Density-matrix bounds for H₃Se⁺ along its umbrella motion at Se, (8e, 7o)

The model geometry is C3v, with these bond lengths in Å: each Se–H 1.48. Angle: H1–Se–H2 93°. The three bonds of Se make equal angles θ with a plane through it, and are tilted rigidly, at fixed azimuths, to θ = 0°, 10°, 15°, 20°, 25°, 30° and 40°. At each point H is the Coulomb Hamiltonian of 8 electrons in the 7 natural orbitals of a ¹A′ CASSCF/cc-pVDZ solution, with 14 inner orbitals (10 a′, 4 a″) kept full. This finite model is defined by its integrals in double precision, and its lower bounds say nothing about the continuum.

Orbitals at 30° (Cs labels; main atomic weights):
1 (a′): on Se; Se 4s 81%, H 1s 12%
2 (a′): σ(Se–H); Se 4p 73%, H 1s 26%
3 (a′): σ(Se–H1); Se 4p 53%, H1 1s 30%
4 (a″): σ(Se–H2, Se–H3); Se 4p 53%, H2/H3 1s 44%
5 (a′): σ*(Se–H1); Se 4p 46%, H1 1s 34%
6 (a″): σ*(Se–H2, Se–H3); H2/H3 1s 51%, Se 4p 46%
7 (a′): σ*(Se–H); H 1s 55%, Se 4p 20%

E(θ) is H's lowest singlet eigenvalue, in millihartree (mEh) from −2401.249 hartree. The correlation energy will mean its depth below the restricted Hartree–Fock solution of H that is reached from Φ, the closed-shell determinant of these orbitals with most weight in that state. How do the lower bounds hold up along this path, and do MP2 or coupled cluster fall below them?

Energy bounds are rounded outwards (lower ones down, upper ones up), and MP2, CCSD and CCSD(T) energies towards E. The bounds' gaps, and the percentages that follow, come from the printed numbers.

⟨H⟩ is linear in the one- and two-electron density matrices (the moments), so its minimum under conditions that every state obeys is a lower bound, here certified in interval arithmetic. The minimizing moments are called the optimum. With annihilators a, occupations n = a†a and their total N, ⟨B†B⟩ ≥ 0 for any linear combination B of monomials aa (D), a†a† (Q) or a†a (G). For aaa (T1) or a†aa (T2), the three-electron terms cancel in ⟨B†B + BB†⟩ ≥ 0. The moments are spin-invariant, and obey the sum rules ⟨X(N − 8)⟩ = ⟨XS_z⟩ = 0 for X = 1 or a†a.

Full CI gives the trial state Ψ (¹A′), which is numerically exact, so the gaps below are the lower bounds' own slack.
θ | natural occupations | weight of Φ | correlation energy | E ≤
0° | 2.00 1.99 1.97 1.97 0.04 0.02 0.02 | 0.96 | 51.6 | 9.021
10° | 2.00 1.98 1.97 1.97 0.04 0.02 0.02 | 0.96 | 54.0 | −9.199
15° | 2.00 1.98 1.97 1.97 0.04 0.03 0.03 | 0.96 | 55.0 | −24.973
20° | 2.00 1.98 1.97 1.97 0.03 0.03 0.03 | 0.96 | 55.5 | −39.766
25° | 1.99 1.98 1.97 1.97 0.03 0.03 0.03 | 0.96 | 55.9 | −51.023
30° | 1.99 1.98 1.97 1.97 0.03 0.03 0.03 | 0.95 | 56.6 | −57.141
40° | 2.00 1.97 1.96 1.96 0.04 0.04 0.02 | 0.95 | 60.3 | −50.776

Lower bounds, with each gap as a share of the correlation energy:
θ | DQ | DQG | DQG+T1 | DQG+T1+T2
0° | −47.0 (109%) | −2.92 (23%) | 7.118 (3.7%) | 8.896 (0.24%)
10° | −67.9 (109%) | −19.95 (20%) | −11.66 (4.6%) | −9.319 (0.22%)
15° | −84.3 (108%) | −34.68 (18%) | −27.63 (4.8%) | −25.083 (0.20%)
20° | −97.4 (104%) | −48.40 (16%) | −42.43 (4.8%) | −39.858 (0.17%)
25° | −104.5 (96%) | −58.79 (14%) | −53.52 (4.5%) | −51.096 (0.13%)
30° | −105.1 (85%) | −63.93 (12%) | −59.36 (3.9%) | −57.198 (0.10%)
40° | −122.4 (119%) | −56.33 (9.2%) | −52.770 (3.3%) | −50.831 (0.091%)
mean seconds | 0.05 | 0.09 | 0.2 | 1.4

Next is the DQG optimum, uncertified. An eigenvalue is the least value of a condition's mean square over B with coefficients of norm 1 (– if above −10⁻⁵).
θ | DQG gap | largest difference from Ψ's occupations | T1 eigenvalue | T2 eigenvalue | gap closed by T1
0° | 11.941 | 0.0094 | −0.012 | −0.016 | 84%
10° | 10.751 | 0.0095 | −0.010 | −0.013 | 77%
15° | 9.707 | 0.0081 | −0.0095 | −0.012 | 73%
20° | 8.634 | 0.0068 | −0.0084 | −0.011 | 69%
25° | 7.767 | 0.0060 | −0.0072 | −0.0094 | 68%
30° | 6.789 | 0.0053 | −0.0059 | −0.0079 | 67%
40° | 5.554 | 0.0052 | −0.0045 | −0.0057 | 64%

At 0°, where the DQG gap is largest in mEh, Ψ has the leading weights |2222000⟩ 0.960, |2220200⟩ 0.0049, |2202200⟩ 0.0049 (digits are occupations of that point's natural orbitals, in order). The DQG optimum violates T2, for example on orbitals 3 [σ(Se–H1)], 4 [σ(Se–H2, Se–H3)], 5 [σ*(Se–H)], 6 [σ*(Se–H1)] and 7 [σ*(Se–H2, Se–H3)]. Take B₁ = a†₃↓a₇↑a₅↑, B₂ = a†₆↓a₇↑a₃↑ and B₃ = a†₇↓a₇↑a₄↑ (braces are anticommutators).
rounded mean of | Ψ | DQG
{B₁†, B₁} = (1−n₃↓)n₅↑n₇↑ + n₃↓(1−n₅↑)(1−n₇↑) = n₃↓ − n₃↓n₅↑ − n₃↓n₇↑ + n₅↑n₇↑ | 0.9635 | 0.9737
{B₂†, B₂} = n₃↑(1−n₆↓)n₇↑ + (1−n₃↑)n₆↓(1−n₇↑) | 0.0127 | 0.0092
{B₃†, B₃} = n₄↑n₇↑(1−n₇↓) + (1−n₄↑)(1−n₇↑)n₇↓ | 0.0047 | 0.0021
{B₁†, B₂} = −[n₇↑ + (1−n₇↑)]a†₅↑a†₆↓a₃↓a₃↑ = −a†₅↑a†₆↓a₃↓a₃↑ | 0.0328 | 0.0370
{B₁†, B₃} = [n₇↑ + (1−n₇↑)]a†₅↑a†₇↓a₄↑a₃↓ = a†₅↑a†₇↓a₄↑a₃↓ | −0.0328 | −0.0370
{B₂†, B₃} = −[n₇↑ + (1−n₇↑)]a†₃↑a†₇↓a₆↓a₄↑ = −a†₃↑a†₇↓a₆↓a₄↑ | 0.0025 | 0.0042
For B = B₁ − 6B₂ + 11B₃, the last column gives ⟨B†B + BB†⟩ = 0.9737 + 36×0.0092 + 121×0.0021 − 12×0.0370 − 22×0.0370 − 132×0.0042 = −0.2534, against 0.5442 in Ψ. Alone, this 3×3 block gives E ≥ −2.66, closing 2.2% of the gap.

That optimum also violates T1, for example on orbitals 3 [σ(Se–H1)], 4 [σ(Se–H2, Se–H3)], 5 [σ*(Se–H)], 6 [σ*(Se–H1)] and 7 [σ*(Se–H2, Se–H3)]. Take B₁ = a₇↑a₆↑a₄↑ and B₂ = a₆↑a₅↑a₃↑.
rounded mean of | Ψ | DQG
{B₁†, B₁} = n₄↑n₆↑n₇↑ + (1−n₄↑)(1−n₆↑)(1−n₇↑) = 1 − n₄↑ − n₆↑ − n₇↑ + n₄↑n₆↑ + n₄↑n₇↑ + n₆↑n₇↑ | 0.0077 | 0.0061
{B₂†, B₂} = n₃↑n₅↑n₆↑ + (1−n₃↑)(1−n₅↑)(1−n₆↑) | 0.0021 | 0.0004
{B₁†, B₂} = −[n₆↑ + (1−n₆↑)]a†₄↑a†₇↑a₅↑a₃↑ = −a†₄↑a†₇↑a₅↑a₃↑ | −0.0038 | −0.0035
In the last column the cross term's size exceeds the Cauchy–Schwarz limit √(0.0061×0.0004) = 0.0016. For B = B₁ + 2B₂, ⟨B†B + BB†⟩ = 0.0061 + 4×0.0004 − 4×0.0035 = −0.0063, against 0.0009 in Ψ. Alone, this 2×2 block gives E ≥ −2.84, closing 0.7% of the gap.

At 30°, Ψ has the leading weights |2222000⟩ 0.954, |2202200⟩ 0.0062, |2220020⟩ 0.0062. The DQG optimum violates T1, for example on orbitals 2 [σ(Se–H)], 3 [σ(Se–H1)], 5 [σ*(Se–H1)] and 7 [σ*(Se–H)]. Take B₁ = a₇↑a₃↑a₂↑ and B₂ = a₅↑a₃↑a₂↑.
rounded mean of | Ψ | DQG
{B₁†, B₁} = n₂↑n₃↑n₇↑ + (1−n₂↑)(1−n₃↑)(1−n₇↑) = 1 − n₂↑ − n₃↑ − n₇↑ + n₂↑n₃↑ + n₂↑n₇↑ + n₃↑n₇↑ | 0.0045 | 0.0026
{B₂†, B₂} = n₂↑n₃↑n₅↑ + (1−n₂↑)(1−n₃↑)(1−n₅↑) | 0.0036 | 0.0019
{B₁†, B₂} = [n₂↑n₃↑ − (1−n₂↑)(1−n₃↑)]a†₇↑a₅↑ = −(1 − n₂↑ − n₃↑)a†₇↑a₅↑ | 0.0030 | 0.0031
In the last column the cross term's size exceeds the Cauchy–Schwarz limit √(0.0026×0.0019) = 0.0022. For B = B₁ − B₂, ⟨B†B + BB†⟩ = 0.0026 + 0.0019 − 2×0.0031 = −0.0017, against 0.0021 in Ψ. Alone, this 2×2 block gives E ≥ −63.90, closing 0.4% of the gap.

That optimum also violates T2, for example on orbitals 1 [on Se], 2 [σ(Se–H)] and 7 [σ*(Se–H)]. Take B₁ = a†₂↓a₇↑a₁↑ and B₂ = a†₁↓a₇↑a₁↑.
rounded mean of | Ψ | DQG
{B₁†, B₁} = n₁↑(1−n₂↓)n₇↑ + (1−n₁↑)n₂↓(1−n₇↑) = n₂↓ − n₁↑n₂↓ + n₁↑n₇↑ − n₂↓n₇↑ | 0.0059 | 0.0069
{B₂†, B₂} = n₁↑(1−n₁↓)n₇↑ + (1−n₁↑)n₁↓(1−n₇↑) | 0.0012 | 0.0010
{B₁†, B₂} = −[n₁↑n₇↑ − (1−n₁↑)(1−n₇↑)]a†₁↓a₂↓ = (1 − n₁↑ − n₇↑)a†₁↓a₂↓ | −0.0021 | −0.0033
In the last column the cross term's size exceeds the Cauchy–Schwarz limit √(0.0069×0.0010) = 0.0026. For B = B₁ + 2B₂, ⟨B†B + BB†⟩ = 0.0069 + 4×0.0010 − 4×0.0033 = −0.0023, against 0.0023 in Ψ. Alone, this 2×2 block gives E ≥ −63.90, closing 0.4% of the gap.

At 40°, Ψ has the leading weights |2222000⟩ 0.949, |2202200⟩ 0.0080, |2220020⟩ 0.0080. The DQG optimum violates T2, for example on orbitals 1 [on Se], 2 [σ(Se–H)] and 7 [σ*(Se–H)]. Take B₁ = a†₂↓a₇↓a₁↑ and B₂ = a†₁↓a₇↓a₁↑.
rounded mean of | Ψ | DQG
{B₁†, B₁} = n₁↑(1−n₂↓)n₇↓ + (1−n₁↑)n₂↓(1−n₇↓) = n₂↓ − n₁↑n₂↓ + n₁↑n₇↓ − n₂↓n₇↓ | 0.0052 | 0.0054
{B₂†, B₂} = n₁↑(1−n₁↓)n₇↓ + (1−n₁↑)n₁↓(1−n₇↓) | 0.0010 | 0.0001
{B₁†, B₂} = −[n₁↑n₇↓ − (1−n₁↑)(1−n₇↓)]a†₁↓a₂↓ = (1 − n₁↑ − n₇↓)a†₁↓a₂↓ | −0.0017 | −0.0028
In the last column the cross term's size exceeds the Cauchy–Schwarz limit √(0.0054×0.0001) = 0.0007. For B = B₁ + 2B₂, ⟨B†B + BB†⟩ = 0.0054 + 4×0.0001 − 4×0.0028 = −0.0054, against 0.0024 in Ψ. Alone, this 2×2 block, the better of two tried, gives E ≥ −56.16, closing 3.1% of the gap.

MP2, CCSD (iterated from the CISD amplitudes) and CCSD(T) are floating-point values for the same H, on the restricted Hartree–Fock solution that Φ relaxes to.
θ | HOMO–LUMO gap (hartree) | MP2 | CCSD | CCSD(T)
0° | 0.60 | 26.1 | 9.64 | 9.23
10° | 0.65 | 9.4 | −8.66 | −9.021
15° | 0.70 | −5.9 | −24.52 | −24.831
20° | 0.77 | −20.5 | −39.41 | −39.658
25° | 0.76 | −31.6 | −50.76 | −50.945
30° | 0.76 | −37.4 | −56.954 | −57.090
40° | 0.76 | −30.3 | −50.695 | −50.753
All the values shown lie above the upper bounds, and so above E.

One point's lower bound and another's upper bound enclose E(0°) − E(30°), which the trial energies put at 66.162.
conditions | at least | at most | width over that
DQG | −2.92 − (−57.141) = 54.221 | 9.021 − (−63.93) = 72.951 | 28%
DQG+T1 | 7.118 − (−57.141) = 64.259 | 9.021 − (−59.36) = 68.381 | 6.2%
DQG+T1+T2 | 8.896 − (−57.141) = 66.037 | 9.021 − (−57.198) = 66.219 | 0.28%
DQG+T1 proves that 30° is the lowest of these points in this orbital space, whereas DQG cannot rule out 25°.